Partition function of an Ising antiferromagnet on a 2×4 patch of the triangular lattice

Spins σ = ±1 on sites a to h have H = −ΣJσσ′ over 13 bonds.
J = −1: ae, bg, cd, cg, ch, dh, ef, gh
J = −2: ab, af, bc, bf, fg
Bound ln Z at kT = 3.

Bounds are rounded outwards (lower ones down, upper ones up), and the gaps between them come from the printed numbers.

As a trial state, keep only the tree ab, bc, cd, dh, ef, fg, gh. Correlations multiply along it, with t₁ = tanh(1/3) = 0.3215 and t₂ = tanh(2/3) = 0.5828, so the other bonds' J⟨σσ⟩ are: ae via bcdhgf, t₁⁴t₂³; af via bcdhg, −2t₁³t₂³; bf via cdhg, 2t₁³t₂²; bg via cdh, −t₁³t₂; cg via dh, t₁³; ch via d, −t₁². Gibbs–Bogoliubov adds (−t₁² + t₁³ − t₁³t₂ + 2t₁³t₂² − 2t₁³t₂³ + t₁⁴t₂³)/T to 8 ln 2 + 3 ln cosh(2/3) + 4 ln cosh(1/3), so ln Z ≥ 6.359. Retuning the tree's correlations gives 6.364, with cd moving most, to −0.26.

If a random tree contains each bond with probability ρ, then H is the mean of tree models with couplings J/ρ, and convexity bounds ln Z from above. With the two trees
af, bc, bf, bg, ch, dh, ef
ab, ae, bf, cd, cg, fg, gh
equally likely, ln Z ≤ 8 ln 2 + 2 ln cosh(4/3) + 5 ln cosh(2/3) ≤ 7.998. Weighting all spanning trees by Π|J| makes ρ = |J| times the effective resistance: it runs from 207/643 on bg to 439/643 on bc. The unrounded values give 7.986.

Any n sites can hold Σρ ≤ n − 1, and within that limit the best ρ evens out |J|/ρ. Taking the densest part each time, and then contracting it, gives the bonds among a, b, c, f, g, with Σ|J| = 12 for four tree bonds; then the rest, with Σ|J| = 6 for three tree bonds. So ln Z ≤ 8 ln 2 + 4 ln cosh(1) + 3 ln cosh(2/3) ≤ 7.903, whatever the signs.

Splitting Z by the relative signs of some spins merges them into one, which feels the sum of their fields. Each line bounds one branch's ln Z with its own best ρ, after any constant ΣJσσ′/T among the merged spins.
b = f: field −4a − 2c − e − 3g; −2/3 + 7 ln 2 + ln cosh(4/3) + 2 ln cosh(1) + 3 ln cosh(2/3) ≤ 6.383
b = −f: field −2c + e + g; 2/3 + 7 ln 2 + 4 ln cosh(2/3) + 2 ln cosh(1/3) ≤ 6.458
b = f = g: field −4a − 3c − e − h; −5/3 + 6 ln 2 + ln cosh(4/3) + ln cosh(1) + 3 ln cosh(2/3) ≤ 4.2559
b = f = −g: field −4a − c − e + h; 1/3 + 6 ln 2 + ln cosh(4/3) + ln cosh(2/3) + 3 ln cosh(5/9) ≤ 5.8481
b = −f = g: field −3c + e − h; 1 + 6 ln 2 + ln cosh(1) + 2 ln cosh(2/3) + 2 ln cosh(1/3) ≤ 6.1168
b = −f = −g: field −c + e + h; 1/3 + 6 ln 2 + 3 ln cosh(5/9) + 2 ln cosh(1/3) ≤ 5.0423
b = f = g = c: field −4a − d − e − 2h; −8/3 + 5 ln 2 + ln cosh(4/3) + 3 ln cosh(2/3) ≤ 2.1289
b = f = g = −c: field −4a + d − e; −2/3 + 5 ln 2 + ln cosh(4/3) + ln cosh(2/3) + 2 ln cosh(1/3) ≤ 3.8231
b = f = −g = c: field −4a − d − e; 5 ln 2 + ln cosh(4/3) + ln cosh(2/3) + 2 ln cosh(1/3) ≤ 4.4897
b = f = −g = −c: field −4a + d − e + 2h; 2/3 + 5 ln 2 + ln cosh(4/3) + 3 ln cosh(2/3) ≤ 5.4623
b = −f = g = c: field −d + e − 2h; 5 ln 2 + 2 ln cosh(2/3) + 2 ln cosh(1/3) ≤ 3.9899
b = −f = g = −c: field d + e; 2 + 5 ln 2 + 4 ln cosh(1/3) ≤ 5.6840
b = −f = −g = c: field −d + e; 5 ln 2 + 4 ln cosh(1/3) ≤ 3.6840
b = −f = −g = −c: field d + e + 2h; 2/3 + 5 ln 2 + 2 ln cosh(2/3) + 2 ln cosh(1/3) ≤ 4.6565
The table sums Z over these branches and those of further splits, giving each its own retuned tree for the lower bound. The spins are picked greedily for the upper bound, in an untimed search. Gaps are relative to ln Z − 8 ln 2, which by enumeration is 1.078.
spins merged | ln Z ≥ | ln Z ≤ | gap | time
bf | 6.536 | 7.115 | 54% | 0.06 s
bfg | 6.571 | 6.933 | 34% | 0.1 s
bfgc | 6.603 | 6.771 | 16% | 0.1 s
bfgca | 6.608 | 6.692 | 7.8% | 0.1 s

Of six rings of 3 bonds, all are frustrated; of five rings of 4 bonds, none is frustrated. Enumeration gives the levels −10 (×2), −8 (×16), −6 (×24), −4 (×36), … and ln Z = 6.623. Bethe's choice ρ = 1 gives 7.019, which the bounds already show to be too high. At other temperatures, without branching, ln Z is bounded as follows.
T | tree ≥ | exact | reweighted ≤
12 | 5.60 | 5.63 | 5.72
6 | 5.77 | 5.86 | 6.19
3/2 | 8.41 | 8.84 | 12.97
3/4 | 14.29 | 14.51 | 24.71